Particular solutions in a convex quadrilateral

The vertices are A(0, 0), B(4, 0), C(6, 1) and D(2, 2), anticlockwise. Enclose the lowest eigenvalues of the continuum −∇² with hard walls.

Bounds are rounded outwards (lower ones down, upper ones up), and the relative error ε is rounded up.

In polar coordinates about a corner, with θ = 0 on the next side and continuous across the polygon, write [ν] = J_ν(2.01r) sin νθ. If ν is a multiple of 180°/angle, this vanishes on both adjacent sides. The sum u of the terms below solves −∇²u = 2.01²u exactly, and is fitted to be small on the walls. Every fit starts from an accurate finite-element estimate of the level.

corner | angle | terms | r, θ at (2.6, 0.8) | value there
A | 45° | 0.08[4] + 0.44[8] | 2.720, 17.1° | 0.0394
B | 153.43° | 0.22[1.173] − 0.4[2.346] + 0.18[3.519] − 0.29[4.693] − 0.62[5.866] − 0.7[7.039] | 1.612, 123.7° | 0.2694
C | 40.60° | −0.11[4.433] | 3.406, 17.4° | −0.0317
D | 120.96° | 1.33[1.488] − 0.55[2.976] + 0.58[4.464] + 0.22[5.952] − 0.25[7.440] | 1.342, 71.6° | 0.7162

side | u at its midpoint, corner by corner | proved bound on its size along the side
AB | 0.004 − 0.014 = −0.010 | 0.025
BC | 0.092 − 0.100 = −0.008 | 0.025
CD | 0.0151 − 0.0201 = −0.0050 | 0.019
DA | −0.0323 + 0.0256 = −0.0067 | 0.015

On the disc of radius 0.8 about (2.6, 0.8), the angular mean of u is 0.993 J₀(2.01r), whose square integrates to 0.993²π×0.8²(J₀² + J₁²), with J₀ = 0.451 and J₁ = 0.571 at the rim. So ‖u‖ ≥ 1.02. Then ε = (wall maximum)√area/‖u‖ ≤ 0.025√7/1.02 ≤ 0.065, and Moler–Payne puts a level between 2.01²/(1 ± ε), in [3.79, 4.33]. It is λ₁, since finite elements prove λ₂ ≥ 6.52. Longer sums, with the wavenumber refitted, give:

terms | relative error ε | lower | upper | time
16 | 0.054 | 3.81 | 4.26 | 0.2 s
24 | 0.0036 | 4.025 | 4.055 | 0.2 s
32 | 8.5×10⁻⁵ | 4.03928 | 4.03998 | 0.3 s
40 | 1.5×10⁻⁵ | 4.03957 | 4.03970 | 0.4 s
48 | 3.4×10⁻⁶ | 4.039616 | 4.039645 | 0.4 s

With one corner left out and all 32 terms placed at the others, ε is 0.015 without B (ν = 1.173), 0.011 without D (ν = 1.488), 0.0029 without C (ν = 4.433) and 6.0×10⁻⁵ without A (ν = 4).

Higher levels are enclosed in the same way, and numbered by finite-element bounds on their neighbours.

level | the one before ≤ | the next ≥ | ε, 48 terms | enclosure
2 | 4.04 | 9.70 | 3.8×10⁻⁶ | 6.575034 to 6.575085
3 | 6.58 | 12.5 | 1.2×10⁻⁵ | 9.81554 to 9.81578
4 | 9.82 | 14.0 | 6.2×10⁻⁵ | 12.7109 to 12.7126